Which excitation classes a density-matrix bound needs: thionyl fluoride (SOF₂), (6e, 6o)

The model geometry is Cs, with these bond lengths in Å: each S–F 1.62; S–O 1.44. Angles: F1–S–F2 93°, F1–S–O 107°. H is the Coulomb Hamiltonian of 6 electrons in the 6 natural orbitals of a ¹A′ CASSCF/def2-SVP solution, with 18 inner orbitals (12 a′, 6 a″) kept full. This finite model is defined by its integrals in double precision, and its lower bounds say nothing about the continuum.

Orbitals (Cs labels; main atomic weights; outer means beyond the valence shells):
1 (a′): σ(S–O); O 2p 55%, S 3p 29%
2 (a′): σ(S–F); F 2p 62%, S 3p 17%
3 (a″): σ(S–F); F 2p 78%, S 3p 13%
4 (a′): σ*(S–F, S–O); S 3p 37%, F 2p 22%, S 3s 17%
5 (a″): mixed; S 3p 44%, F 2p 15%, non-valence 29%
6 (a′): partly outer

The determinant Φ with occupations |222000⟩ lies at −670.8298 hartree. E is H's lowest singlet eigenvalue, in millihartree (mEh) from there, and −E will be called the correlation energy. If operators are sorted by whether each index is filled or empty in Φ, which classes tighten the lower bound?

Energy bounds are rounded outwards (lower ones down, upper ones up). The gaps and percentages that follow come from the printed numbers.

⟨H⟩ is linear in the one- and two-electron density matrices (the moments), so its minimum under conditions that every state obeys is a lower bound, here certified in interval arithmetic. The minimizing moments are called the optimum. With annihilators a, occupations n = a†a and their total N, ⟨B†B⟩ ≥ 0 for any linear combination B of monomials aa (D), a†a† (Q) or a†a (G). For aaa (T1) or a†aa (T2), the three-electron terms cancel in ⟨B†B + BB†⟩ ≥ 0. The moments are spin-invariant, and obey the sum rules ⟨X(N − 6)⟩ = ⟨XS_z⟩ = 0 for X = 1 or a†a.

Full CI (95 ¹A′ functions) gives a state Ψ with the leading weights |222000⟩ 0.966, |211110⟩ 0.010, |202200⟩ 0.0039, |220200⟩ 0.0036, |220020⟩ 0.0027, |022101⟩ 0.0026 and occupations 1.984, 1.974, 1.974, 0.035, 0.021, 0.012. Ψ proves E ≤ −66.0935 and is numerically exact, so a lower bound's gap to that is its own slack. DQG gives E ≥ −66.727 in 0.07 s, a gap of 0.6335 mEh, or 0.96% of the correlation energy.

Write o for an annihilator on the filled orbitals 1, 2 and 3, and v for one on the empty 4, 5 and 6. The column Φ has ⟨B†B⟩, or ⟨B†B + BB†⟩, in Φ for a monomial B on distinct spin orbitals. Moments are uncertified. Barring one class of monomials from the B of DQG gives:
class | monomials | Φ | E ≥ without it | factor on the gap
oo (D) | C(6,2) = 15 | 1 | −67.567 | ×2.33
ov (D) | 6×6 = 36 | 0 | −67.259 | ×1.84
vv (D) | C(6,2) = 15 | 0 | −67.759 | ×2.63
o†o† (Q) | C(6,2) = 15 | 0 | −67.011 | ×1.45
o†v† (Q) | 6×6 = 36 | 0 | −66.903 | ×1.28
v†v† (Q) | C(6,2) = 15 | 1 | −66.959 | ×1.37
o†o (G) | 6×6 = 36 | 0 | −67.526 | ×2.26
o†v (G) | 6×6 = 36 | 0 | −81.25 | ×23.9
v†o (G) | 6×6 = 36 | 1 | −81.20 | ×23.8
v†v (G) | 6×6 = 36 | 0 | −67.812 | ×2.71

Without vv, the optimum violates D, for example on orbitals 1 [σ(S–O)], 5 [mixed] and 6 [partly outer]. Take B₁ = a₁↓a₁↑, B₂ = a₆↓a₆↑ and B₃ = a₅↓a₅↑.
rounded mean of | Ψ | optimum
B₁†B₁ = n₁↑n₁↓ | 0.9902 | 0.9906
B₂†B₂ = n₆↑n₆↓ | 0.0027 | 0.0027
B₃†B₃ = n₅↑n₅↓ | 0.0046 | 0.0025
B₁†B₂ = a†₁↑a†₁↓a₆↓a₆↑ | −0.0424 | −0.0512
B₁†B₃ = a†₁↑a†₁↓a₅↓a₅↑ | −0.0046 | −0.0188
B₂†B₃ = a†₆↑a†₆↓a₅↓a₅↑ | 0.0008 | −0.0035
For B = B₁ + 9B₂ + 7B₃, the last column gives ⟨B†B⟩ = 0.9906 + 81×0.0027 + 49×0.0025 − 18×0.0512 − 14×0.0188 − 126×0.0035 = −0.2940, against 0.7075 in Ψ.

Without o†o†, the optimum violates Q, for example on orbitals 1 [σ(S–O)], 3 [σ(S–F)] and 4 [σ*(S–F, S–O)]. Take B₁ = a†₄↑a†₄↓, B₂ = a†₁↑a†₁↓ and B₃ = a†₃↑a†₃↓.
rounded mean of | Ψ | optimum
B₁†B₁ = (1−n₄↑)(1−n₄↓) = 1 − n₄↑ − n₄↓ + n₄↑n₄↓ | 0.9744 | 0.9744
B₂†B₂ = (1−n₁↑)(1−n₁↓) = 1 − n₁↑ − n₁↓ + n₁↑n₁↓ | 0.0063 | 0.0060
B₃†B₃ = (1−n₃↑)(1−n₃↓) = 1 − n₃↑ − n₃↓ + n₃↑n₃↓ | 0.0072 | 0.0042
B₁†B₂ = a₄↓a₄↑a†₁↑a†₁↓ = a†₁↑a†₁↓a₄↓a₄↑ | −0.0422 | −0.0462
B₁†B₃ = a₄↓a₄↑a†₃↑a†₃↓ = a†₃↑a†₃↓a₄↓a₄↑ | −0.0594 | −0.0569
B₂†B₃ = a₁↓a₁↑a†₃↑a†₃↓ = a†₃↑a†₃↓a₁↓a₁↑ | 0.0017 | −0.0030
For B = B₁ + 6B₂ + 8B₃, the last column gives ⟨B†B⟩ = 0.9744 + 36×0.0060 + 64×0.0042 − 12×0.0462 − 16×0.0569 − 96×0.0030 = −0.2936, against 0.3684 in Ψ.

Without o†v, the optimum violates G, for example on orbitals 2, 3 [σ(S–F)], 4 [σ*(S–F, S–O)] and 5 [mixed]. Take B₁ = a†₅↑a₃↑, B₂ = a†₃↓a₅↓ and B₃ = a†₂↑a₄↑.
rounded mean of | Ψ | optimum
B₁†B₁ = n₃↑(1−n₅↑) = n₃↑ − n₃↑n₅↑ | 0.982 | 0.985
B₂†B₂ = (1−n₃↓)n₅↓ = n₅↓ − n₃↓n₅↓ | 0.006 | 0.015
B₃†B₃ = (1−n₂↑)n₄↑ = n₄↑ − n₂↑n₄↑ | 0.007 | 0.014
B₁†B₂ = a†₃↑a₅↑a†₃↓a₅↓ = a†₃↑a†₃↓a₅↓a₅↑ | −0.053 | −0.119
B₁†B₃ = a†₃↑a₅↑a†₂↑a₄↑ = a†₂↑a†₃↑a₅↑a₄↑ | −0.003 | −0.111
B₂†B₃ = a†₅↓a₃↓a†₂↑a₄↑ = −a†₂↑a†₅↓a₄↑a₃↓ | 0.000 | 0.000
For B = B₁ + 4B₂ + 4B₃, the last column gives ⟨B†B⟩ = 0.985 + 16×0.015 + 16×0.014 − 8×0.119 − 8×0.111 + 32×0.000 = −0.391, against 0.742 in Ψ.

Now add one three-index class to DQG. An eigenvalue is the least value of a condition's mean square over B with coefficients of norm 1, here at the DQG optimum (– if above −10⁻⁵).
class | monomials | Φ | eigenvalue | E ≥ | gap closed
ooo (T1) | C(6,3) = 20 | 1 | – | −66.727 | 0%
oov (T1) | C(6,2)×6 = 90 | 0 | −0.00062 | −66.515 | 33%
ovv (T1) | 6×C(6,2) = 90 | 0 | −0.00045 | −66.538 | 30%
vvv (T1) | C(6,3) = 20 | 1 | – | −66.727 | 0%
o†oo (T2) | 6×C(6,2) = 90 | 0 | −0.00035 | −66.712 | 2.4%
o†ov (T2) | 6×6×6 = 216 | 0 | −0.00067 | −66.489 | 38%
o†vv (T2) | 6×C(6,2) = 90 | 1 | – | −66.727 | 0%
v†oo (T2) | 6×C(6,2) = 90 | 1 | – | −66.727 | 0%
v†ov (T2) | 6×6×6 = 216 | 0 | −0.00054 | −66.578 | 24%
v†vv (T2) | 6×C(6,2) = 90 | 0 | −0.00038 | −66.689 | 6.0%

Within o†ov, the DQG optimum violates T2, for example on orbitals 1 [σ(S–O)], 2, 3 [σ(S–F)], 4 [σ*(S–F, S–O)], 5 [mixed] and 6 [partly outer]. Take B₁ = a†₁↓a₅↑a₃↑, B₂ = a†₂↓a₆↑a₁↑ and B₃ = a†₁↓a₄↑a₁↑, with {B₁†, B₂} = 0 (braces are anticommutators).
rounded mean of | Ψ | DQG
{B₁†, B₁} = (1−n₁↓)n₃↑n₅↑ + n₁↓(1−n₃↑)(1−n₅↑) = n₁↓ − n₁↓n₃↑ − n₁↓n₅↑ + n₃↑n₅↑ | 0.00708 | 0.00647
{B₂†, B₂} = n₁↑(1−n₂↓)n₆↑ + (1−n₁↑)n₂↓(1−n₆↑) | 0.00416 | 0.00446
{B₃†, B₃} = n₁↑(1−n₁↓)n₄↑ + (1−n₁↑)n₁↓(1−n₄↑) | 0.00147 | 0.00090
{B₁†, B₃} = [(1−n₁↓) + n₁↓]a†₃↑a†₅↑a₄↑a₁↑ = a†₃↑a†₅↑a₄↑a₁↑ | 0.00137 | 0.00129
{B₂†, B₃} = −[n₁↑ + (1−n₁↑)]a†₁↓a†₆↑a₄↑a₂↓ = −a†₁↓a†₆↑a₄↑a₂↓ | 0.00196 | 0.00207
For B = B₁ + 2B₂ − 4B₃, the last column gives ⟨B†B + BB†⟩ = 0.00647 + 4×0.00446 + 16×0.00090 − 8×0.00129 − 16×0.00207 = −0.00473, against 0.00492 in Ψ. Alone, this 3×3 block gives E ≥ −66.714, closing 2.1% of the gap.

Two classes in the same B also bring their cross terms. The best six of the 21 pairs within T1 or T2:
pair | their separate shares | E ≥ | gap closed
o†vv with v†ov | 0% and 24% | −66.364 | 57%
ovv with ooo | 30% and 0% | −66.367 | 57%
o†ov with v†ov | 38% and 24% | −66.378 | 55%
oov with ovv | 33% and 30% | −66.380 | 55%
o†ov with v†oo | 38% and 0% | −66.395 | 52%
oov with vvv | 33% and 0% | −66.397 | 52%

Across o†vv and v†ov, the DQG optimum violates T2, for example on orbitals 1 [σ(S–O)], 2, 3 [σ(S–F)], 4 [σ*(S–F, S–O)], 5 [mixed] and 6 [partly outer]. Take B₁ = a†₁↓a₆↑a₅↑, B₂ = a†₄↓a₅↑a₂↑, B₃ = a†₆↓a₅↑a₂↑ and B₄ = a†₅↓a₅↑a₃↑.
rounded mean of | Ψ | DQG
{B₁†, B₁} = (1−n₁↓)n₅↑n₆↑ + n₁↓(1−n₅↑)(1−n₆↑) = n₁↓ − n₁↓n₅↑ − n₁↓n₆↑ + n₅↑n₆↑ | 0.97997 | 0.98153
{B₂†, B₂} = n₂↑(1−n₄↓)n₅↑ + (1−n₂↑)n₄↓(1−n₅↑) | 0.00767 | 0.00862
{B₃†, B₃} = n₂↑n₅↑(1−n₆↓) + (1−n₂↑)(1−n₅↑)n₆↓ | 0.00691 | 0.00713
{B₄†, B₄} = n₃↑n₅↑(1−n₅↓) + (1−n₃↑)(1−n₅↑)n₅↓ | 0.00564 | 0.00517
{B₁†, B₂} = [n₅↑ + (1−n₅↑)]a†₄↓a†₆↑a₂↑a₁↓ = a†₄↓a†₆↑a₂↑a₁↓ | −0.02298 | −0.02704
{B₁†, B₃} = −[n₅↑ + (1−n₅↑)]a†₆↑a†₆↓a₂↑a₁↓ = −a†₆↑a†₆↓a₂↑a₁↓ | −0.01694 | −0.01023
{B₁†, B₄} = [n₅↑ + (1−n₅↑)]a†₅↓a†₆↑a₃↑a₁↓ = a†₅↓a†₆↑a₃↑a₁↓ | −0.00369 | 0.00355
{B₂†, B₃} = −[n₂↑n₅↑ − (1−n₂↑)(1−n₅↑)]a†₆↓a₄↓ = (1 − n₂↑ − n₅↑)a†₆↓a₄↓ | 0.00053 | −0.00020
{B₂†, B₄} = −[n₅↑ + (1−n₅↑)]a†₂↑a†₅↓a₄↓a₃↑ = −a†₂↑a†₅↓a₄↓a₃↑ | 0.00586 | 0.00636
{B₃†, B₄} = −[n₅↑ + (1−n₅↑)]a†₂↑a†₅↓a₆↓a₃↑ = −a†₂↑a†₅↓a₆↓a₃↑ | −0.00176 | −0.00226
For B = B₁ + 21B₂ − 7B₃ − 27B₄, the last column gives ⟨B†B + BB†⟩ = 0.98153 + 441×0.00862 + 49×0.00713 + 729×0.00517 − 42×0.02704 + 14×0.01023 − 54×0.00355 + 294×0.00020 − 1134×0.00636 − 378×0.00226 = −0.29063, against 0.81751 in Ψ. Alone, this 4×4 block gives E ≥ −66.703, closing 3.8% of the gap.

Across ovv and ooo, the DQG optimum violates T1, for example on orbitals 2, 3 [σ(S–F)], 4 [σ*(S–F, S–O)], 5 [mixed] and 6 [partly outer]. Take B₁ = a₃↑a₂↓a₂↑, B₂ = a₄↓a₄↑a₃↑, B₃ = a₆↑a₄↓a₃↑ and B₄ = a₅↓a₅↑a₃↑.
rounded mean of | Ψ | DQG
{B₁†, B₁} = n₂↑n₂↓n₃↑ + (1−n₂↑)(1−n₂↓)(1−n₃↑) = 1 − n₂↑ − n₂↓ − n₃↑ + n₂↑n₂↓ + n₂↑n₃↑ + n₂↓n₃↑ | 0.97303 | 0.97322
{B₂†, B₂} = n₃↑n₄↑n₄↓ + (1−n₃↑)(1−n₄↑)(1−n₄↓) | 0.00903 | 0.00997
{B₃†, B₃} = n₃↑n₄↓n₆↑ + (1−n₃↑)(1−n₄↓)(1−n₆↑) | 0.00825 | 0.00809
{B₄†, B₄} = n₃↑n₅↑n₅↓ + (1−n₃↑)(1−n₅↑)(1−n₅↓) | 0.00598 | 0.00485
{B₁†, B₂} = [n₃↑ + (1−n₃↑)]a†₂↑a†₂↓a₄↓a₄↑ = a†₂↑a†₂↓a₄↓a₄↑ | −0.06188 | −0.06549
{B₁†, B₃} = [n₃↑ + (1−n₃↑)]a†₂↑a†₂↓a₆↑a₄↓ = a†₂↑a†₂↓a₆↑a₄↓ | −0.00958 | −0.01109
{B₁†, B₄} = [n₃↑ + (1−n₃↑)]a†₂↑a†₂↓a₅↓a₅↑ = a†₂↑a†₂↓a₅↓a₅↑ | −0.03809 | −0.03197
{B₂†, B₃} = −[n₃↑n₄↓ − (1−n₃↑)(1−n₄↓)]a†₄↑a₆↑ = (1 − n₃↑ − n₄↓)a†₄↑a₆↑ | −0.00181 | −0.00160
{B₂†, B₄} = [n₃↑ + (1−n₃↑)]a†₄↑a†₄↓a₅↓a₅↑ = a†₄↑a†₄↓a₅↓a₅↑ | 0.00571 | 0.00625
{B₃†, B₄} = [n₃↑ + (1−n₃↑)]a†₄↓a†₆↑a₅↓a₅↑ = a†₄↓a†₆↑a₅↓a₅↑ | 0.00161 | 0.00135
For B = B₁ + 22B₂ + 9B₃ − 25B₄, the last column gives ⟨B†B + BB†⟩ = 0.97322 + 484×0.00997 + 81×0.00809 + 625×0.00485 − 44×0.06549 − 18×0.01109 + 50×0.03197 − 396×0.00160 − 1100×0.00625 − 450×0.00135 = −0.11354, against 1.03638 in Ψ. Alone, this 4×4 block gives E ≥ −66.725, closing 0.3% of the gap.

From the best pair, classes are added according to the eigenvalue that they expose at the last optimum.
added | eigenvalue | spin-adapted operators | E ≥ | gap over −E | DQG gap closed | seconds
o†vv, v†ov | −0.00071 | 117 | −66.364 | 0.41% | 57% | 0.1
o†oo | −0.00038 | 153 | −66.2856 | 0.29% | 70% | 0.2
o†ov | −0.00019 | 234 | −66.1658 | 0.11% | 89% | 0.3
v†vv | −0.00002 | 270 | −66.1282 | 0.053% | 95% | 0.4
v†oo | −0.00001 | 306 | −66.0969 | 0.0051% | 99.5% | 0.5
ooo, oov, ovv, vvv | not calculated | 396 | −66.0967 | 0.0048% | 99.5% | 0.6

With 30% of the operators, o†vv and v†ov bring 58% of what all of T1 and T2 bring.